Density-matrix bounds for BeH₂⁻ as H1–Be–H2 bends, (5e, 6o)

The model geometry is C2v, with these bond lengths in Å: each Be–H 1.41. Angle: H1–Be–H2 127°. From there the angle H1–Be–H2 is set to θ = 90°, 105°, 120°, 135°, 150°, 165° and 180°. At each point H is the Coulomb Hamiltonian of 5 electrons in the 6 natural orbitals of a ²A₁ CASSCF/cc-pVTZ solution, with 1 inner orbital (1 a₁) kept full. This finite model is defined by its integrals in double precision, and its lower bounds say nothing about the continuum.

Orbitals at 120° (C2v labels; main atomic weights):
1 (a₁): σ(Be–H); H 1s 62%, Be 2s 35%
2 (b₂): σ(Be–H); H 1s 85%, Be 2p 15%
3 (a₁): on Be; Be 2p 48%, Be 2s 32%, non-valence 12%
4 (a₁): σ*(Be–H); Be 2p 33%, Be 2s 30%, H 1s 29%
5 (b₂): σ*(Be–H); Be 2p 78%, H 1s 15%
6 (b₁): Be 2pπ

E(θ) is H's lowest doublet eigenvalue, in millihartree (mEh) from −15.733 hartree. The correlation energy will mean its depth below Φ, the high-spin determinant of these orbitals with most weight in that state. How do the lower bounds hold up along this path, and what do they prove about its shape?

Energy bounds are rounded outwards (lower ones down, upper ones up). The gaps and percentages that follow come from the printed numbers.

⟨H⟩ is linear in the one- and two-electron density matrices (the moments), so its minimum under conditions that every state obeys is a lower bound, here certified in interval arithmetic. The minimizing moments are called the optimum. With annihilators a, occupations n = a†a and their total N, ⟨B†B⟩ ≥ 0 for any linear combination B of monomials aa (D), a†a† (Q) or a†a (G). For aaa (T1) or a†aa (T2), the three-electron terms cancel in ⟨B†B + BB†⟩ ≥ 0. With S_z = S = 1/2, the sum rules are ⟨X(N↑ − 3)⟩ = ⟨X(N↓ − 2)⟩ = ⟨XS₊⟩ = 0 for X = 1 or a†a.

Full CI gives the trial state Ψ (²A₁), which is numerically exact, so the gaps below are the lower bounds' own slack.
θ | natural occupations | weight of Φ | correlation energy | E ≤
90° | 1.98 1.97 1.00 0.03 0.02 0.01 | 0.97 | 31.9 | −13.287
105° | 1.98 1.98 1.00 0.02 0.02 0.01 | 0.98 | 30.3 | −24.641
120° | 1.98 1.98 1.00 0.02 0.02 0.01 | 0.98 | 29.6 | −29.636
135° | 1.98 1.98 1.00 0.02 0.02 0.01 | 0.98 | 29.7 | −29.491
150° | 1.98 1.98 1.00 0.03 0.01 0.01 | 0.98 | 30.5 | −25.501
165° | 1.98 1.97 1.00 0.03 0.01 0.01 | 0.97 | 31.9 | −19.619
180° | 1.97 1.97 1.00 0.04 0.01 0.01 | 0.97 | 33.0 | −16.133

Lower bounds, with each gap as a share of the correlation energy:
θ | DQ | DQG | DQG+T1 | DQG+T1+T2
90° | −29.17 (50%) | −14.841 (4.9%) | −13.549 (0.82%) | −13.298 (0.034%)
105° | −40.40 (52%) | −26.204 (5.2%) | −24.907 (0.88%) | −24.650 (0.030%)
120° | −46.43 (57%) | −31.328 (5.7%) | −29.885 (0.84%) | −29.644 (0.027%)
135° | −46.14 (56%) | −31.153 (5.6%) | −29.712 (0.74%) | −29.497 (0.020%)
150° | −41.62 (53%) | −27.072 (5.2%) | −25.688 (0.61%) | −25.506 (0.016%)
165° | −35.80 (51%) | −21.156 (4.8%) | −19.783 (0.51%) | −19.625 (0.019%)
180° | −32.80 (51%) | −17.713 (4.8%) | −16.303 (0.52%) | −16.140 (0.021%)
mean seconds | 0.2 | 0.3 | 0.6 | 2.5

Next is the DQG optimum, uncertified. An eigenvalue is the least value of a condition's mean square over B with coefficients of norm 1 (– if above −10⁻⁵).
θ | DQG gap | largest difference from Ψ's occupations | T1 eigenvalue | T2 eigenvalue | gap closed by T1
90° | 1.554 | 0.0052 | −0.0039 | −0.0060 | 83%
105° | 1.563 | 0.0040 | −0.0037 | −0.0056 | 83%
120° | 1.692 | 0.0034 | −0.0030 | −0.0054 | 85%
135° | 1.662 | 0.0032 | −0.0027 | −0.0046 | 87%
150° | 1.571 | 0.0033 | −0.0030 | −0.0043 | 88%
165° | 1.537 | 0.0040 | −0.0032 | −0.0045 | 89%
180° | 1.580 | 0.0048 | −0.0039 | −0.0061 | 89%

At 90°, Ψ has the leading weights |221000⟩ 0.974, |111110⟩ 0.0083, |201200⟩ 0.0051 (digits are occupations of that point's natural orbitals, in order). The DQG optimum violates T1, for example on orbitals 1, 2 [σ(Be–H)], 4, 5 [σ*(Be–H)] and 6 [partly outer]. Take B₁ = a₆↓a₅↑a₄↓, B₂ = a₆↓a₅↓a₄↑ and B₃ = a₆↓a₂↓a₁↑ (braces are anticommutators).
rounded mean of | Ψ | DQG
{B₁†, B₁} = n₄↓n₅↑n₆↓ + (1−n₄↓)(1−n₅↑)(1−n₆↓) = 1 − n₄↓ − n₅↑ − n₆↓ + n₄↓n₅↑ + n₄↓n₆↓ + n₅↑n₆↓ | 0.9808 | 0.9811
{B₂†, B₂} = n₄↑n₅↓n₆↓ + (1−n₄↑)(1−n₅↓)(1−n₆↓) | 0.9795 | 0.9807
{B₃†, B₃} = n₁↑n₂↓n₆↓ + (1−n₁↑)(1−n₂↓)(1−n₆↓) | 0.0050 | 0.0026
{B₁†, B₂} = [n₆↓ + (1−n₆↓)]a†₄↓a†₅↑a₅↓a₄↑ = a†₄↓a†₅↑a₅↓a₄↑ | −0.0043 | −0.0038
{B₁†, B₃} = [n₆↓ + (1−n₆↓)]a†₄↓a†₅↑a₂↓a₁↑ = a†₄↓a†₅↑a₂↓a₁↑ | −0.0450 | −0.0455
{B₂†, B₃} = [n₆↓ + (1−n₆↓)]a†₄↑a†₅↓a₂↓a₁↑ = a†₄↑a†₅↓a₂↓a₁↑ | 0.0468 | 0.0475
For B = B₁ − B₂ + 16B₃, the last column gives ⟨B†B + BB†⟩ = 0.9811 + 0.9807 + 256×0.0026 + 2×0.0038 − 32×0.0455 − 32×0.0475 = −0.3410, against 0.3113 in Ψ. Alone, this 3×3 block, the better of two tried, gives E ≥ −14.785, closing 3.6% of the gap.

At 120°, where the DQG gap is largest in mEh, Ψ has the leading weights |221000⟩ 0.978, |111110⟩ 0.0074, |201200⟩ 0.0032. The DQG optimum violates T1, for example on orbitals 1, 2 [σ(Be–H)], 4, 5 [σ*(Be–H)] and 6 [Be 2pπ]. Take B₁ = a₆↓a₄↑a₂↑ and B₂ = a₆↓a₅↑a₁↑.
rounded mean of | Ψ | DQG
{B₁†, B₁} = n₂↑n₄↑n₆↓ + (1−n₂↑)(1−n₄↑)(1−n₆↓) = 1 − n₂↑ − n₄↑ − n₆↓ + n₂↑n₄↑ + n₂↑n₆↓ + n₄↑n₆↓ | 0.0051 | 0.0028
{B₂†, B₂} = n₁↑n₅↑n₆↓ + (1−n₁↑)(1−n₅↑)(1−n₆↓) | 0.0040 | 0.0025
{B₁†, B₂} = [n₆↓ + (1−n₆↓)]a†₂↑a†₄↑a₅↑a₁↑ = a†₂↑a†₄↑a₅↑a₁↑ | −0.0044 | −0.0037
In the last column the cross term's size exceeds the Cauchy–Schwarz limit √(0.0028×0.0025) = 0.0026. For B = B₁ + B₂, ⟨B†B + BB†⟩ = 0.0028 + 0.0025 − 2×0.0037 = −0.0021, against 0.0003 in Ψ. Alone, this 2×2 block gives E ≥ −31.200, closing 7.6% of the gap.

That optimum also violates T2, for example on orbitals 1, 2 [σ(Be–H)] and 4, 5 [σ*(Be–H)]. Take B₁ = a†₂↑a₅↑a₁↓ and B₂ = a†₁↑a₄↑a₁↓.
rounded mean of | Ψ | DQG
{B₁†, B₁} = n₁↓(1−n₂↑)n₅↑ + (1−n₁↓)n₂↑(1−n₅↑) = n₂↑ − n₁↓n₂↑ + n₁↓n₅↑ − n₂↑n₅↑ | 0.0077 | 0.0056
{B₂†, B₂} = (1−n₁↑)n₁↓n₄↑ + n₁↑(1−n₁↓)(1−n₄↑) | 0.0043 | 0.0005
{B₁†, B₂} = −[n₁↓ + (1−n₁↓)]a†₁↑a†₅↑a₄↑a₂↑ = −a†₁↑a†₅↑a₄↑a₂↑ | 0.0044 | 0.0037
In the last column the cross term's size exceeds the Cauchy–Schwarz limit √(0.0056×0.0005) = 0.0017. For B = B₁ − 2B₂, ⟨B†B + BB†⟩ = 0.0056 + 4×0.0005 − 4×0.0037 = −0.0072, against 0.0073 in Ψ. Alone, this 2×2 block gives E ≥ −31.308, closing 1.2% of the gap.

At 180°, Ψ has the leading weights |221000⟩ 0.970, |111110⟩ 0.0093, |201200⟩ 0.0067. The DQG optimum violates T2, for example on orbitals 1 [σ(Be–H)] and 3, 6 [Be 2pπ]. Take B₁ = a†₁↑a₆↑a₃↓ and B₂ = a†₆↓a₃↓a₁↓.
rounded mean of | Ψ | DQG
{B₁†, B₁} = (1−n₁↑)n₃↓n₆↑ + n₁↑(1−n₃↓)(1−n₆↑) = n₁↑ − n₁↑n₃↓ − n₁↑n₆↑ + n₃↓n₆↑ | 0.9841 | 0.9869
{B₂†, B₂} = n₁↓n₃↓(1−n₆↓) + (1−n₁↓)(1−n₃↓)n₆↓ | 0.0024 | 0.0011
{B₁†, B₂} = −[n₃↓ + (1−n₃↓)]a†₆↑a†₆↓a₁↓a₁↑ = −a†₆↑a†₆↓a₁↓a₁↑ | 0.0450 | 0.0617
In the last column the cross term's size exceeds the Cauchy–Schwarz limit √(0.9869×0.0011) = 0.0329. For B = B₁ − 11B₂, ⟨B†B + BB†⟩ = 0.9869 + 121×0.0011 − 22×0.0617 = −0.2374, against 0.2845 in Ψ. Alone, this 2×2 block, the better of two tried, gives E ≥ −17.571, closing 9.0% of the gap.

One point's lower bound and another's upper bound enclose E(180°) − E(120°), which the trial energies put at 13.503.
conditions | at least | at most | width over that
DQG | −17.713 − (−29.636) = 11.923 | −16.133 − (−31.328) = 15.195 | 24%
DQG+T1 | −16.303 − (−29.636) = 13.333 | −16.133 − (−29.885) = 13.752 | 3.1%
DQG+T1+T2 | −16.140 − (−29.636) = 13.496 | −16.133 − (−29.644) = 13.511 | 0.11%
DQG+T1+T2 proves that 120° is the lowest of these points in this orbital space, whereas DQG+T1 cannot rule out 135°.